Closed-walk bounds for the Γ-matrix Kitaev model on the stacked square-octagon lattice, K = (1, 1, 1)

Spins 3/2, each with five anticommuting Hermitian matrices Γ that square to 1, sit on the infinite stacked square-octagon lattice (identical layers directly above each other). Its 3D cell has four sites (A1 to A4), and A4(0,−1,0) is A4 shifted by (0,−1,0) cells. Each cell's ten bonds form three symmetry classes:
class 1, K₁ = 1: A1–A2, A1–A3, A2–A4, A3–A4 (in a layer, making squares)
class 2, K₂ = 1: A1–A4(0,−1,0), A2–A3(1,0,0) (in a layer, making dimers)
class 3, K₃ = 1: A1–A1(0,0,1), A2–A2(0,0,1), A3–A3(0,0,1), A4–A4(0,0,1) (between layers, making chains)
A site uses a different Γ for each of its bonds in H = Σ K ΓᵢΓⱼ. Bound the ground-state energy per site, e, without assuming a flux sector.

Bounds are rounded outwards (lower ones down, upper ones up), and any percentage after “over” down. Gaps come from the printed bounds.

Kitaev's mapping turns H into free Majorana fermions with conserved bond signs uᵢⱼ = −uⱼᵢ = ±1. For the best signs, e = −⟨|ε|⟩/2, averaged over the eigenvalues ε of Mᵢⱼ = iKuᵢⱼ. Row sums show |ε| ≤ 5. The moments μₙ = ⟨εⁿ⟩ count closed walks, and odd loops cancel against their reverses. Let w₁, w₂, w₃ be the mean product of iu around these loops, from −1 (π flux) to 1:
w₁: A1–A2–A2(0,0,1)–A1(0,0,1), four squares a cell
w₂: A1–A1(0,0,1)–A4(0,−1,1)–A4(0,−1,0), two squares a cell
w₃: A1–A2–A4–A3, one square a cell
With ΣK² = 5 at A1,
  μ₂ = 5
  μ₄ = 45 + 8w₁ + 4w₂ + 2w₃
  μ₆ = 485 + 192w₁ + 96w₂ + 48w₃ + 90v
where −1 ≤ v ≤ 1 averages the 30 further loops a cell that 6 steps can trace.

Cauchy–Schwarz gives e ≥ −√μ₂/2 ≥ −1.1181. An even polynomial that touches t = |ε| from above at 2 and 3 uses more:
  1116 + 583t² − 32t⁴ + t⁶ − 1500t = (t − 2)²(t − 3)²(31 + 10t + t²) ≥ 0.
Averaging gives 1500⟨|ε|⟩ ≤ 3076 − 64w₁ − 32w₂ − 16w₃ + 90v, which is at most 3278, at w₁ = −1, w₂ = −1, w₃ = −1 and v = 1. So e ≥ −1639/1500 > −1.0927.

For a trial sector, take u = 1 along each bond as listed, but −1 on A1–A2, A1–A1(0,0,1), A4–A4(0,0,1), A1(0,1,0)–A2(0,1,0), A2(0,1,0)–A2(0,1,1) and A3(0,1,0)–A3(0,1,1), repeated by (1,1,0), (1,−1,0) and (0,0,1). Then w₁ = −1, w₂ = −1 and w₃ = −1, and this sector has μ₄ = 31 and μ₆ = 215. Hölder's inequality gives e ≤ −√(μ₂³/μ₄)/2 ≤ −1.0040, and polynomials under |ε| of degree 8 and 32 give −1.0590 and −1.0761. An uncertified band sum is −1.0762.

Any even polynomial above |ε| on [0, 5] bounds e from below once every loop is given its worst flux. A linear program picks one of each degree, and Sturm's theorem checks it. The last two columns describe the uncertified optimum, and like the gap they use the loop relations.
degree | loop types | e ≥ | with loop relations | relative gap to −1.0761 | touches at t | w₁, w₂, w₃
2 | 0 | −1.1181 | −1.1181 | 3.9% | 2.2 | –
4 | 3 | −1.1050 | −1.1050 | 2.7% | 2.2, 5.0 | −1, −1, −1
6 | 9 | −1.0925 | −1.0817 | 0.52% | 1.6, 2.8 | −0.99, −0.99, −0.99
8 | 33 | −1.0925 | −1.0807 | 0.43% | 1.6, 2.7, 5.0 | −1, −1, −1
10 | 168 | −1.0925 | −1.0782 | 0.20% | 1.4, 2.5, 3.3 | −0.99, −0.99, −0.99
The 5654 loop relations at degree 10 are among the linear inequalities that follow when two loops' signs fix that of a third.

The best lower bound is the table's entry for degree 10 with loop relations, from a separate polynomial that isn't printed. So −1.0782 ≤ e ≤ −1.0761. At degree 10 with the loop relations, w₁ ≥ −0.93 would force e ≥ −1.0758, so over 96% of those squares have π flux; and w₂ ≥ −0.89 would force e ≥ −1.0759, so over 94% of those squares have π flux; and w₃ ≥ −0.8 would force e ≥ −1.0759, so over 90% of those squares have π flux.